Weighted clusters for the spin-1 Heisenberg model on a five-coordinated tetragonal net, J = (0.5, 1, 0.3)

Spins 1 sit on an infinite five-coordinated tetragonal net. Its 3D cell has eight sites (A1 to A8), and A3(0,0,−1) is A3 shifted by (0,0,−1) cells. Each cell's 20 bonds form three symmetry classes:
class 1, J₁ = 0.5: A1–A6, A2–A8, A3–A4, A5–A7 (making dimers)
class 2, J₂ = 1: A1–A3, A1–A3(0,0,−1), A2–A5, A2–A5(0,0,−1), A4–A6, A4–A6(0,0,1), A7–A8, A7–A8(0,0,1) (making chains)
class 3, J₃ = 0.3: A1–A2, A1–A2(0,−1,0), A3–A7(0,−1,0), A3–A7(−1,−1,0), A4–A5, A4–A5(−1,0,0), A6–A8(−1,0,0), A6–A8(−1,−1,0) (making chains)
H = Σ J Sᵢ·Sⱼ counts each bond once, with ħ = 1. Bound the ground-state energy per site, e.

Bounds are rounded outwards (lower ones down, upper ones up). Unless stated otherwise, gaps and percentages come from the printed numbers.

Let c₁, c₂, c₃ be the means of ⟨S·S⟩ over each class. Then e = 0.25 c₁ + c₂ + 0.3 c₃. Adding angular momenta shows c₁ + 2c₂ ≥ −4 on a three-arm star (A1, A3, A6, A3(0,0,−1)), 2c₂ + c₃ ≥ −4 on a three-arm star (A1, A2, A3, A3(0,0,−1)) and 2c₂ + 2c₃ ≥ −5 on a four-arm star (A1, A2, A3, A2(0,−1,0), A3(0,0,−1)). Multiplying by 0.25, 0.2 and 0.05 and summing gives e ≥ −2.0500.

Any state bounds e from above. These repeat a unit along the given cell vectors, perhaps with commuting or disjoint gates on top, so that interval arithmetic can evaluate them on the infinite lattice.
optimized unit | repeated by | e ≤
24 unentangled spins | (1,0,0) (0,3,0) (0,0,1) | −1.3025
eight spins with 20 commuting gates exp(−iθSᶻSᶻ), one a bond, in local axes | (1,0,0) (0,1,0) (0,0,1) | −1.5306
two 8-site clusters | (1,0,0) (0,1,1) (0,1,−1) | −1.5042
two 8-site clusters joined by four 3-site and one 2-site gate | (1,0,0) (0,1,1) (0,1,−1) | −1.5736

For Anderson's cluster bound, spread one cell's total couplings, 2 for c₁, 8 for c₂ and 2.4 for c₃, over the matching terms in a cluster, to make an operator W. Averaged over its symmetry copies, ⟨W⟩ = 8e in the ground state, so e ≥ λ/8 for its lowest eigenvalue λ. The weights can be tuned, and other terms added with weights that cancel over equivalent places, since neither changes that average. These are five of 38 clusters tried with tuned weights, each the best trade-off of bound and simplicity in its size range, except IV, picked as a weaker contrast:
I, a pentagon with one of its 14 neighbours: A1, A2, A5, A4, A3, A1(0,0,1)
II, a pentagon with two of its 14 neighbours: A1, A2, A5, A4, A3, A6, A1(0,0,1)
III, a class-3 bond with four of its eight neighbours and two further sites: A1, A2, A6, A8, A5, A5(0,0,−1), A4, A4(0,0,−1)
IV, a class-1 bond with six of its eight neighbours: A1, A6, A2, A8(−1,−1,0), A3, A4, A3(0,0,−1), A4(0,0,−1)
V, a class-3 bond with six of its eight neighbours and two further sites: A1, A2, A6, A8, A5, A5(0,0,−1), A3, A3(0,0,−1), A4, A4(0,0,−1)

The table has certified lower bounds on e, with the number of free weights in brackets. The gap is from a row's best bound to the best trial state's energy, relative to that energy's magnitude, 1.5736.
cluster | sites | bonds by class | equal weights | tuned weights | added pair terms | added four-site terms | gap | seconds
I | 6 | 1+3+2 | −1.9371 | −1.9270 (3) | −1.8894 (12) | −1.8843 (18) | 20% | 0.2
II | 7 | 2+4+2 | −1.9556 | −1.9199 (5) | −1.8763 (22) | −1.8699 (46) | 19% | 0.9
III | 8 | 2+4+3 | −1.8800 | −1.8244 (3) | −1.7794 (12) | −1.7793 (14) | 13% | 1
IV | 8 | 3+4+2 | −2.0185 | −1.9643 (1) | −1.9643 (2) | none free | 25% | 0.4
V | 10 | 4+6+3 | −1.8788 | −1.8052 (5) | −1.7627 (24) | not run | 12% | 26
On V, tuned weights close 24% of the gap from −1.8788 and added pair terms 14%. The 7 sites of II beat the 8 of IV by 0.0944.

Number the sites of V from 1 to 10. Each row's terms share its weight evenly.
for | terms | equal weight | mean in a ground state of that W | tuned weight
c₁ | 1–3 | 0.5 | −0.728 | 1.1
c₁ | 2–4 | 0.5 | −0.948 | 0.4
c₁ | 7–9, 8–10 | 1 | −1.006 | 0.5
c₂ | 1–7, 1–8 | 8/3 | −1.467 | 2.7
c₂ | 2–5, 2–6 | 8/3 | −1.415 | 3.1
c₂ | 3–9, 3–10 | 8/3 | −1.409 | 2.2
c₃ | 1–2 | 0.8 | 0.108 | 1.4
c₃ | 5–9, 6–10 | 1.6 | −1.144 | 1
Equal weights let c₃ be −1.144 on 5–9 but 0.108 on the equivalent 1–2. Tuning gives these two terms the weights 0.50 and 1.4, and both means become −0.662 in a mixture of the tuned W's lowest states. For total Sᶻ = 0, 1, 2, 3, 4, W's lowest levels are −14.4429, −14.4429, −14.3816, −13.6482, −12.5640, and no other sector goes below the least of them. With these rounded weights, interval Cholesky factorization proves W ≥ −14.4429, so e ≥ −1.8054. The table's −1.8052 comes from a separate certificate, with the weights tuned to seven decimals.

That optimum still tells apart operators that the lattice makes equivalent. Added terms equalize the sets (a), (b) and (c) in turn, each the best of up to four tried, using four of the 19 further free weights.
set | added terms | mean just before its turn | weight
(a) | S·S on 2–3 | 0.004 | 0.5
(a) | S·S on 5–7, 6–8 | −0.368 | −0.5
(b) | S·S on 1–9, 1–10 | 0.647 | −1.1
(b) | S·S on 3–7, 3–8 | 0.853 | 0.6
(b) | S·S on 4–5, 4–6 | 0.875 | 0.5
(c) | S·S on 1–5, 1–6 | 0.228 | 0.5
(c) | S·S on 2–9, 2–10 | 0.175 | −0.5
The eight earlier weights are now 1.2, 1, −0.2, 3.5, 4.3, 0.2, 2.5, −0.1. With this rounding, W ≥ −14.1194, so e ≥ −1.7650, a gain of 0.0404. With unrounded weights, the three steps bring 57%, 39% and 4% of the gain. The table's −1.7627 comes from a separate certificate, with all 24 free weights tuned to seven decimals.

The best lower bound is the table's entry for V with added pair terms, whose certificate isn't printed. So −1.7627 ≤ e ≤ −1.5736, which is 0.2711 to 0.4602 below the unentangled state's −1.3025.
uncertified mean | optimum of cluster V | best trial state | difference × coefficient in e
c₁ | −0.8956 | −0.9979 | −0.0256
c₂ | −1.3835 | −1.2802 | 0.1033
c₃ | −0.5174 | −0.1465 | 0.1113
The last column adds up to 0.1890, which differs from cluster V's gap of 0.1891 owing to rounding.

Retuning cluster III, without added terms, at other values of J₃ gives these bounds, beside its uncertified means:
J₃ | e ≥ | c₁ | c₂ | c₃
−0.3 | −1.7876 | −0.94 | −1.41 | 0.48
−0.1 | −1.7120 | −1.02 | −1.43 | 0.24
0.1 | −1.7142 | −1.01 | −1.43 | −0.30
0.5 | −2.0213 | −0.72 | −1.30 | −1.08
0.7 | −2.2503 | −0.65 | −1.21 | −1.25
1.1 | −2.8099 | −0.53 | −1.02 | −1.51
Used as a trial state at another J₃, the original ground state has energy e + (c₃)(J₃ − 0.3), which can't be below that row's bound. Since e ≤ −1.5736, J₃ = 1.1 gives c₃ ≥ (−2.8099 + 1.5736)/0.8 ≥ −1.546 and J₃ = −0.1 gives c₃ ≤ (−1.7120 + 1.5736)/(−0.4) ≤ 0.346.